Foreseeing from small pieces where a 2-RDM bound needs help: 8 electrons in 7 orbitals of the molecule C[As]=O with its C–As bond stretched to 2.30 Å

The molecule CH₃AsO (SMILES C[As]=O), with its C–As bond stretched from 2.00 to 2.30 Å. Bond lengths in Å: As–O 1.58. We keep 8 electrons in 7 localized RHF/def2-SVP orbitals, and freeze the other 42. Filled in the mean field: 1 = σ(As–O), 2 = s(As), 3 = π(As–O), 4 = σ(C–As). Empty: 5 = π*(As–O), 6 = σ*(C–As), 7 = σ*(As–O).

H = Σ h_pq E_pq + ½ Σ (pq|rs)(E_pq E_rs − δ_qr E_ps), where E_pq = a_p†a_q + b_p†b_q, and a and b annihilate up and down electrons. Our bounds are for this finite model, defined by these rounded integrals, with h_pq = h_qp, (pq|rs) = (qp|rs) = (rs|pq) and all others zero. Repulsion integrals under 10 were replaced by their mean field. All energies are in millihartree.
h11 = −4152, h22 = −2889, h33 = −3173, h44 = −2604, h55 = −2700, h66 = −2313, h77 = −2643, h12 = −164, h14 = −50, h16 = −51, h17 = 261, h24 = −154, h26 = 88, h27 = −189, h35 = 232, h46 = 288, h47 = −10, h67 = 80
(11|11) = 823, (11|22) = 318, (11|33) = 589, (11|44) = 273, (11|55) = 429, (11|66) = 320, (11|77) = 538, (22|22) = 497, (22|33) = 283, (22|44) = 300, (22|55) = 358, (22|66) = 318, (22|77) = 351, (33|33) = 553, (33|44) = 244, (33|55) = 407, (33|66) = 281, (33|77) = 430, (44|44) = 498, (44|55) = 280, (44|66) = 423, (44|77) = 278, (55|55) = 389, (55|66) = 299, (55|77) = 373, (66|66) = 403, (66|77) = 305, (77|77) = 430
(13|13) = 71, (15|15) = 17, (16|16) = 12, (17|17) = 121, (23|23) = 16, (24|24) = 22, (25|25) = 61, (26|26) = 39, (27|27) = 46, (35|35) = 123, (37|37) = 25, (46|46) = 114, (47|47) = 10, (56|56) = 14, (57|57) = 24, (67|67) = 20
(11|12) = 17, (11|16) = 36, (11|17) = −162, (11|27) = 73, (11|35) = −133, (11|46) = −63, (11|47) = 14, (11|67) = −48, (22|17) = 44, (22|26) = 14, (22|27) = −20, (22|35) = 60, (22|46) = −76, (22|47) = −15, (22|67) = 16, (33|12) = 11, (33|16) = 25, (33|17) = −110, (33|27) = 53, (33|35) = −140, (33|46) = −49, (33|67) = −31, (44|16) = −17, (44|17) = 25, (44|24) = 37, (44|26) = −51, (44|27) = −11, (44|35) = 32, (44|46) = 60, (55|17) = −31, (55|26) = −10, (55|27) = 22, (55|35) = −29, (55|46) = −56, (55|67) = −13, (66|17) = 10, (66|24) = 19, (66|26) = −30, (66|35) = 15, (66|46) = 40, (77|16) = 17, (77|17) = −65, (77|27) = 32, (77|35) = −52, (77|46) = −58, (77|67) = −18
(12|17) = 10, (12|27) = 17, (13|15) = −21, (13|23) = 10, (13|25) = 18, (13|57) = 32, (15|37) = 17, (16|17) = −24, (16|35) = −19, (17|27) = −12, (17|35) = 92, (17|67) = 17, (23|25) = 30, (23|37) = 11, (24|26) = −28, (24|27) = −10, (25|37) = 13, (25|56) = −11, (25|57) = 14, (26|27) = 13, (27|35) = −14, (35|67) = 15, (45|56) = −10, (47|67) = −12

We want to raise a lower bound on the energy E of the lowest singlet. In a large molecule, trying every condition would be too slow. Can small pieces of it, as in the method of increments, tell us which to add? The variational 2-RDM (two-electron reduced density matrix) lower bound, or bootstrap, is a semidefinite program. Its unknowns are the one- and two-body moments (expectation values), and it minimizes ⟨H⟩ under conditions that the true state meets. The moments that it finds, the minimizer, need not be those of any state. They can be taken real, and averaged over spin rotations and the changes of orbitals' signs that leave H unchanged. We start with the sum rules ⟨N⟩ = 8, ⟨E_pq N⟩ = 8⟨E_pq⟩ and ⟨S²⟩ = 0, and with ⟨O†O⟩ ≥ 0 for every O that removes two electrons (the P condition), adds two (Q) or moves one (G). At each step we try several further conditions, and keep the cheapest that gains at least two thirds as much as the best.

For orbital 1, say, α1 = a1†a1, β1 = b1†b1, α1′ = 1 − α1, n1 = E11, and m1 = 2 − n1. A configuration lists the number of electrons in each orbital. The upper bound comes from a truncated configuration-interaction (CI) trial state, here multireference CISD (up to two electrons moved from 2222000, 2202200 or 2220020), at −15529.337. Its main configurations, with their weights rounded down, are 2222000 91.4%, 2202200 3.5%, 2220020 1.7%, 1212101 0.92%, 2212100 0.75%, 2022200 0.31%. We build several such states with the help of full CI, which is affordable here, and pick one with a small error. Full CI also guides the search, by showing how much is left to gain. Numbers are computed in floating point unless they are called proved. Proved bounds are rounded outwards. Unproved energies and gains can be off by 1 in their last digit, as we round them so that they add up. Working uses the printed numbers, an expectation value given without working uses the unrounded moments, and a 0 may be a small number rounded.

We group each empty orbital with the filled one with which it has the largest exchange integral (pq|pq), which gives {1,7}, {2}, {3,5} and {4,6}. A piece is a few of these groups, with the other orbitals frozen at their mean-field occupations. P, Q and G are exact for two electrons or two holes, so the error starts with pairs of groups. We compare them with the lowest singlet of each such piece that has two to four empty orbitals.
piece | filled orbitals | largest integral that excites both | gap
{1,3,5,7} | σ(As–O) and π(As–O) | (17|35) = 92 | 0.987
{1,4,6,7} | σ(As–O) and σ(C–As) | none | 0.274
{3,4,5,6} | π(As–O) and σ(C–As) | none | 1.688
If these errors simply added, the whole bound's would be 2.949.

Step 1. P, Q and G give −15538.032, which leaves a gap of 8.695. We show a few of the moments, rounded, in units of 10⁻⁴. We mostly pick ones that differ a lot from the trial state's, or that a test below depends on.
moment | meaning | trial state | minimizer
m2n6 | holes in s(As) times electrons in σ*(C–As) | 56 | 248
m3n6 | holes in π(As–O) times electrons in σ*(C–As) | 49 | 851
m4n5 | holes in σ(C–As) times electrons in π*(As–O) | 45 | 885
m4n6 | holes in σ(C–As) times electrons in σ*(C–As) | 788 | 937
n5n6 | electrons in π*(As–O) times electrons in σ*(C–As) | 51 | 952
E53² | a pair from π(As–O) to π*(As–O) | −3718 | −3910
E71² | a pair from σ(As–O) to σ*(As–O) | −999 | −1299
Against the trial state, the minimizer changes the terms of H that move no electrons by +11.92. Among the others, it saves most on moving a pair from σ(As–O) to σ*(As–O) (−3.62), then a pair from π(As–O) to π*(As–O) (−2.36), then a pair from σ(C–As) to σ*(C–As) (−2.31).
With K = n5 + n6 + n7 electrons excited, ⟨K(K − 1)⟩/⟨K⟩ would be 1 for double excitations alone. It is 1.04 in the trial state and 2.35 in the minimizer, whose excitations come in larger bunches.

To find the numbered tests, we scan thousands of simple inequalities at the minimizer, and pick a few that it breaks, favouring short ones with a large estimated gain.

Erdahl's T1 condition is ⟨O†O + OO†⟩ ≥ 0 for any sum O of products of three annihilators. The three-body terms cancel.
(1) This tests the amplitude for moving an electron from σ*(C–As) to σ*(As–O) with the T1 operators u = a2a4b6 and v = a2a4b7, writing (u,v) for ⟨u†v + vu†⟩.
(u,u) = ⟨α2α4β6 + α2′α4′β6′⟩ = ⟨β6 + α2′α4′ − α2′β6 − α4′β6⟩ = 257 + 24 − 62 − 235 = −16, which is already impossible
(v,v) = ⟨α2α4β7 + α2′α4′β7′⟩ = ⟨β7 + α2′α4′ − α2′β7 − α4′β7⟩ = 141 + 24 − 66 − 50 = 49
(u,v) = ⟨b7†b6 − b7†b6α2′ − b7†b6α4′⟩ = 4 − 41 − (−1) = −36
For O = 3u + v, (O,O) = 9(−16) + 49 + 6(−36) = −311, which is impossible. The trial state gives 33.

(2) X = α2′ + α4′ − β6 takes integer values, so X(X − 1) ≥ 0.
⟨½X(X − 1)⟩ = ⟨β6 + α2′α4′ − α2′β6 − α4′β6⟩ = 257 + 24 − 62 − 235 = −16, which is impossible. The trial state gives 4.5.

T2 is like T1, but for products of a creator followed by two annihilators. Braces limit O to some orbitals. Doublet or quartet limits O to that spin. We can ask that a few orbitals have a positive reduced density matrix, with only the electron numbers and spins that the other orbitals can complete. Its higher moments are new unknowns, shared with any other condition on those orbitals.
A condition's cost is its number of Lagrange multipliers: one for an equation or inequality, and r(r + 1)/2 for each spin block with r rows, which makes 3724 for P, Q and G. Its gain is the rise in the bound when we add it and solve again. Its gain in its piece is defined in the same way, for the piece made of its own orbitals, with the conditions kept so far that lie there.
condition | cost | gain in its piece | gain
T1 on {1,3,5,7} | 220 | 0.587 | 0.032
T1 on {3,4,5,6} | 220 | 0.989 | 0.303
quartet T2 on {1,3,5,7} | 300 | 0.587 | 0.399
quartet T2 on {1,4,6,7} | 300 | 0.262 | 0.504
quartet T2 on {3,4,5,6} | 300 | 0.989 | 0.455
density matrix of {1,4,6,7} | 902 | 0.274 | 1.294
We keep the density matrix of {1,4,6,7}, and the gap falls to 7.401.

Step 2.
moment | meaning | trial state | minimizer
m3n6 | holes in π(As–O) times electrons in σ*(C–As) | 49 | 871
m4n5 | holes in σ(C–As) times electrons in π*(As–O) | 45 | 917
n5n6 | electrons in π*(As–O) times electrons in σ*(C–As) | 51 | 986
E53² | a pair from π(As–O) to π*(As–O) | −3718 | −3921
E71² | a pair from σ(As–O) to σ*(As–O) | −999 | −1242
⟨K(K − 1)⟩/⟨K⟩ is 2.22, against 1.04 in the trial state.

The negative eigenvalues of the whole T1 matrix, over spin orbitals, add up to −2075 in those units, with most weight on products of the orbitals 455 (17%), 336 (13%), 137 (7%) and 246 (6%). Those of T2 add up to −13348, led by 5†36 (10%), 3†45 (9%), 5†35 (3%) and 3†35 (3%).

(3) This tests the amplitude for moving a pair from π(As–O) to π*(As–O) with the T1 operators u = a4a5b5, v = a3b3a4 and w = a2b2a4.
(u,u) = ⟨α4α5β5 + α4′α5′β5′⟩ = ⟨α4′ − α4′α5 − α4′β5 + α5β5⟩ = 267
(v,v) = ⟨α3β3α4 + α3′β3′α4′⟩ = ⟨1 − α3′ − β3′ − α4′ + α3′β3′ + α3′α4′ + β3′α4′⟩ = 9543
(w,w) = ⟨α2β2α4 + α2′β2′α4′⟩ = ⟨1 − α2′ − β2′ − α4′ + α2′β2′ + α2′α4′ + β2′α4′⟩ = 9671
(u,v) = ⟨a5†b5†b3a3⟩ = −1960
(u,w) = ⟨a5†b5†b2a2⟩ = −686
(v,w) = ⟨a3†b3†b2a2⟩ = 139
For O = 14u + 3v + w, (O,O) = 196(267) + 9(9543) + 9671 + 84(−1960) + 28(−686) + 6(139) = −35124, which is impossible. The trial state gives 37332.

T2′ extends T2 by letting each of its two squares add its own single annihilators, on any of the same orbitals, to O.
condition | cost | gain in its piece | gain
T1 on {3,4,5,6} | 220 | 0.989 | 0.297
quartet T2 on {1,3,5,7} | 300 | 0.587 | 0.268
quartet T2 on {1,4,6,7} | 300 | 0.000 | 0.000
T1 on {1,2,3,5,7} | 875 | 1.654 | 1.092
density matrix of {1,3,5,7} | 902 | 0.987 | 1.051
quartet T2 on {1,2,3,5,7} | 1275 | 2.021 | 1.293
T2′ on {3,4,5,6} | 2928 | 1.668 | 0.650
The last addition has cut the gain of quartet T2 on {1,4,6,7} from 0.504 to 0.000. We keep T1 on {1,2,3,5,7}, and the gap falls to 6.309.

Step 3.
moment | meaning | trial state | minimizer
m3n6 | holes in π(As–O) times electrons in σ*(C–As) | 49 | 822
m4n5 | holes in σ(C–As) times electrons in π*(As–O) | 45 | 915
n5n6 | electrons in π*(As–O) times electrons in σ*(C–As) | 51 | 952
E64² | a pair from σ(C–As) to σ*(C–As) | −2741 | −2959
E71² | a pair from σ(As–O) to σ*(As–O) | −999 | −1191
⟨K(K − 1)⟩/⟨K⟩ is 2.11, against 1.04 in the trial state.

(4) This tests the amplitude for moving a pair from π(As–O) to π*(As–O) with the T2 operators u = b5†a3b6 and v = b3†a5b6.
(u,u) = ⟨α3β5′β6 + α3′β5β6′⟩ = ⟨β6 + α3′β5 − α3′β6 − β5β6⟩ = 268 + 420 − 204 − 239 = 245
(v,v) = ⟨β3′α5β6 + β3α5′β6′⟩ = ⟨1 − β3′ − α5 − β6 + β3′α5 + β3′β6 + α5β6⟩ = 10000 − 516 − 583 − 268 + 420 + 208 + 237 = 9498
(u,v) = ⟨−a5†b5†b3a3⟩ = 1924
For O = 5u − v, (O,O) = 25(245) + 9498 − 10(1924) = −3617, which is impossible. The trial state gives 4830.

From here on, if no candidate gains much, we also try T2′ on one or two pieces of three groups, which we pick by an estimate on the whole molecule.
condition | cost | gain in its piece | gain
T1 on {1,3,5,7} | 220 | 0.587 | 0.000
quartet T2 on {3,4,5,6} | 300 | 0.989 | 0.330
quartet T2 on {1,2,3,5,7} | 1275 | 0.407 | 0.313
quartet T2 on {1,2,4,6,7} | 1275 | 0.100 | 0.905
T2′ on {1,4,6,7} | 2928 | 0.000 | 0.000
We keep quartet T2 on {1,2,4,6,7}, and the gap falls to 5.404.

Step 4.
moment | meaning | trial state | minimizer
m3m4 | holes in π(As–O) times holes in σ(C–As) | 41 | 809
m4n5 | holes in σ(C–As) times electrons in π*(As–O) | 45 | 886
n5n6 | electrons in π*(As–O) times electrons in σ*(C–As) | 51 | 931
E53² | a pair from π(As–O) to π*(As–O) | −3718 | −3819
E64² | a pair from σ(C–As) to σ*(C–As) | −2741 | −2940
Against the trial state, the minimizer changes the terms of H that move no electrons by +8.62. Among the others, it saves most on moving a pair from σ(C–As) to σ*(C–As) (−2.28), then a pair from σ(As–O) to σ*(As–O) (−1.67), then a pair from π(As–O) to π*(As–O) (−1.24).
⟨K(K − 1)⟩/⟨K⟩ is 2.07, against 1.04 in the trial state.

The negative eigenvalues of T1 add up to −1417, led by 455 (22%), 336 (20%), 246 (5%) and 137 (4%). Those of T2 add up to −9701, led by 5†36 (13%), 3†45 (12%), 5†35 (4%) and 6†55 (3%).

(5) This tests the amplitude for moving a pair from π(As–O) to π*(As–O) with the T2 operators u = b4†a3b3 and v = b4†a5b5.
(u,u) = ⟨α3β3β4′ + α3′β3′β4⟩ = ⟨β4′ + α3′β3′ − α3′β4′ − β3′β4′⟩ = 245 + 403 − 202 − 202 = 244
(v,v) = ⟨β4′α5β5 + β4α5′β5′⟩ = ⟨1 − β4′ − α5 − β5 + β4′α5 + β4′β5 + α5β5⟩ = 10000 − 245 − 570 − 570 + 216 + 227 + 460 = 9518
(u,v) = ⟨a5†b5†b3a3⟩ = −1909
For O = 5u + v, (O,O) = 25(244) + 9518 + 10(−1909) = −3472, which is impossible. The trial state gives 4577.

condition | cost | gain in its piece | gain
T1 on {1,3,5,7} | 220 | 0.587 | 0.000
T1 on {3,4,5,6} | 220 | 0.989 | 0.311
quartet T2 on {1,4,6,7} | 300 | 0.000 | 0.000
quartet T2 on {3,4,5,6} | 300 | 0.989 | 0.341
T2′ on {1,2,3,5,7} | 10455 | 1.046 | 0.923
T2′ on {1,2,4,6,7} | 10455 | 0.018 | 0.692
T2′ on {1,3,4,5,6,7} | 30201 | 2.628 | 1.802
We keep T2′ on {1,3,4,5,6,7}, and the gap falls to 3.602.

Step 5.
moment | meaning | trial state | minimizer
m2 | holes in s(As) | 151 | 221
m4n5 | holes in σ(C–As) times electrons in π*(As–O) | 45 | 168
n5n6 | electrons in π*(As–O) times electrons in σ*(C–As) | 51 | 200
E52² | a pair from s(As) to π*(As–O) | −1090 | −1275
E71E53 | electrons from σ(As–O) to σ*(As–O) and from π(As–O) to π*(As–O) | −1772 | −1827
⟨K(K − 1)⟩/⟨K⟩ is 1.29, against 1.04 in the trial state.

condition | cost | gain in its piece | gain
quartet T2 on {1,3,5,7} | 300 | 0.587 | 0.000
quartet T2 on {1,4,6,7} | 300 | 0.000 | 0.000
T1 on {1,2,4,6,7} | 875 | 0.008 | 0.160
density matrix of {3,4,5,6} | 902 | 1.688 | 0.079
T1 on {1,3,4,5,6,7} | 2695 | 0.000 | 0.000
T2′ on {1,2,3,5,7} | 10455 | 1.046 | 0.585
T2′ on {2,3,4,5,6} | 10455 | 2.339 | 0.272
We keep T2′ on {1,2,3,5,7}, and the gap falls to 3.017.

Step 6.
moment | meaning | trial state | minimizer
m3n6 | holes in π(As–O) times electrons in σ*(C–As) | 49 | 155
m4n5 | holes in σ(C–As) times electrons in π*(As–O) | 45 | 172
n5n6 | electrons in π*(As–O) times electrons in σ*(C–As) | 51 | 193
E42 | an electron from s(As) to σ(C–As) | 76 | 113
E71E53 | electrons from σ(As–O) to σ*(As–O) and from π(As–O) to π*(As–O) | −1772 | −1815
⟨K(K − 1)⟩/⟨K⟩ is 1.26, against 1.04 in the trial state.

The negative eigenvalues of T1 add up to −257, led by 246 (21%), 355 (11%), 255 (6%) and 335 (5%). Those of T2 add up to −1498, led by 2†25 (5%), 5†46 (4%), 2†23 (4%) and 3†46 (3%).

condition | cost | gain in its piece | gain
quartet T2 on {1,3,5,7} | 300 | 0.587 | 0.000
quartet T2 on {1,4,6,7} | 300 | 0.000 | 0.000
T1 on {1,2,4,6,7} | 875 | 0.008 | 0.158
density matrix of {3,4,5,6} | 902 | 1.688 | 0.102
quartet T2 on {1,2,3,5,7} | 1275 | 0.000 | 0.000
quartet T2 on {2,3,4,5,6} | 1275 | 1.569 | 0.104
quartet T2 on {1,3,4,5,6,7} | 4095 | 0.000 | 0.000
T2′ on {1,2,4,6,7} | 10455 | 0.018 | 0.418
T2′ on {2,3,4,5,6} | 10455 | 2.339 | 0.247
We keep T2′ on {1,2,4,6,7}, and the gap falls to 2.599.

At two of the six steps, a condition with the largest gain in its piece also gained most in the whole. These six additions cost 54163. Leaving out each addition in turn would lose 0.000, 0.000, 0.000, 1.296, 0.504 and 0.418. So quartet T2 on {1,2,4,6,7}, for one, could now be dropped. For comparison, P, Q and G would leave 4.018 with all of T1 at a cost of 6958, or 0.725 with all of T2′ at a cost of 74781.

For the conditions that we kept, the Lagrange multipliers write H as a constant plus terms with nonnegative expectation values (a sum-of-squares certificate, too long to print). Rounding them and the trial state, checking in exact arithmetic and rounding the result outwards proves −15531.936 ≤ E ≤ −15529.336.
Evaluating the certificate in the trial state shows where the remaining gap is, rounded so as to add up: 0.054 in P, 0.250 in Q, 0.573 in G, 0.004 in quartet T2 on {1,2,4,6,7}, 0.711 in T2′ on {1,3,4,5,6,7}, 0.587 in T2′ on {1,2,3,5,7} and 0.420 in T2′ on {1,2,4,6,7}. The other conditions have under 0.001 each. Full CI gives −15529.895, so 0.558 of the gap is the trial state's own error.